A spin glass with local fields on the square-octagon lattice, repeating every 24 sites

The infinite square-octagon lattice consists of the integer points (x, y) with exactly one coordinate divisible by 3, with metric R² = x² + y². Spins σ = ±1 have H = −Σ J σσ′ − Σ η σ, with bonds on the pairs at R² = 1 and those at 2. The couplings have periods (9,0) and (0,6). A cell's sites are a (1,0), b (2,0), c (4,0), d (5,0), e (7,0), f (8,0), g (0,1), h (3,1), i (6,1), j (0,2), k (3,2), l (6,2), m (1,3), n (2,3), o (4,3), p (5,3), q (7,3), r (8,3), s (0,4), t (3,4), u (6,4), v (0,5), w (3,5), x (6,5). Two letters name a bond, which may cross into the next cell. Unless listed, J = 1 and η = 0.

Sample 1: J = −1 on bh, fv, nt, qr, qu; η = −1 on f, v; η = −2 on j, u, x; η = 2 on l.
Sample 2: J = −1 on fv, ms; η = −1 on c, k, s; η = 1 on q; η = −2 on m; η = 2 on h, i, v.
Sample 3: J = −1 on dx, fv, lp; η = −1 on q; η = 1 on s; η = −2 on h, t, v; η = 2 on j.
Sample 4: J = −1 on gj, rs, tw; η = −1 on h, m; η = 1 on p, v; η = −2 on b, n; η = 2 on a, x.

Bound each sample's ground-state energy per cell, E₀, over all configurations of the infinite lattice.

Per cell, E = −S + 2W, where S is the sum of the strengths |J| and |η|, and W is that sum over the broken (positive) terms. A loop with a negative product of J, or a path [a…b] with a negative product of J and its two end fields, must break one of these terms. If such loops and paths are weighted so that those through each term add to at most its strength, their total weight is at most W. Those tried here repeat no letter, paths have at most 6 terms, and loops must close in the infinite lattice.

Sample 1 has S = 46. Its shortest candidate has 3 terms ([fv]), and the best weights give W ≥ 1. Breaking fv in every cell would pay for it, but gives bhcw no break. Allowing up to 4, 5 terms (6, 12 candidates) gives 4, 5.
The certificate puts weight 1 on [fv], bhcw, knto, [lpu], [lidx]. So E₀ ≥ −46 + 2·5 = −36.
Setting σ = +1 only on l, q breaks bh, fv, il, lp, nt, so W = 5 and E₀ = −36. The shortest loops and paths proved 20% of W.

Sample 2 has S = 48. Its shortest candidates have 3 terms ([ch], [hk], [ms], [sv]), and the best weights give W ≥ 3. Breaking ch, hk, s in every cell (a single letter is a field) would pay for these, but gives agfv no break. Allowing up to 4, 5, 6 terms (8, 13, 27 candidates) gives 5, 5, 6.
The certificate puts weight 1 on [ch], [sv], agfv, jmsr, [hknm], [kopuq]. So E₀ ≥ −48 + 2·6 = −36.
Setting σ = −1 only on m breaks fv, jm, mn, c, k, s, so W = 6 and E₀ = −36. The shortest loops and paths proved 50% of W. A ground state can break terms with spare strength only at zero density, and here these are ab, bh, bw, cd, cw, di, dx, ef, ei, ex, gj, il, lp, lq, nt, ot, qr, tw, ux, i, m, v.

Sample 3 has S = 46. Its shortest candidate has 3 terms ([sv]), and the best weights give W ≥ 1. Breaking sv in every cell would pay for it, but gives agfv no break. Allowing up to 4, 5 terms (6, 11 candidates) gives 5, 6.
The certificate puts weight 1 on [sv], agfv, diex, lpuq, [jrq], [jmnt]. So E₀ ≥ −46 + 2·6 = −34.
Setting σ = −1 only on a, b, c, d, h, k, n, o, p, t, v, w breaks ag, di, mn, pu, sv, q, so W = 6 and E₀ = −34. The shortest loops and paths proved 17% of W. Strength is spare on ab, bh, bw, cd, ch, cw, ef, gj, hk, il, kn, ko, ms, op, ot, rs, tw, ux, h, t, v.

Sample 4 has S = 48. Its shortest candidate has 3 terms ([ab]), and the best weights give W ≥ 1. Breaking ab in every cell would pay for it, but gives jmsr no break. Allowing up to 4, 5, 6, 8 terms (5, 13, 26, 31 candidates) gives 2, 5, 5, 6.
The certificate puts weight 1 on [ab], [msv], [bwtn], [hcdx], [nkop], efgjrqli. So E₀ ≥ −48 + 2·6 = −36.
Setting σ = −1 only on b, c, h, j, k, m, n, o, r, t, w breaks ab, cd, ms, op, qr, tw, so W = 6 and E₀ = −36. The shortest loops and paths proved 17% of W. Strength is spare on ag, av, bh, cw, di, ex, fv, hk, jm, lp, mn, ot, pu, qu, rs, ux, a, x.

All this took 0.1 s, with the cell's loops and paths already listed.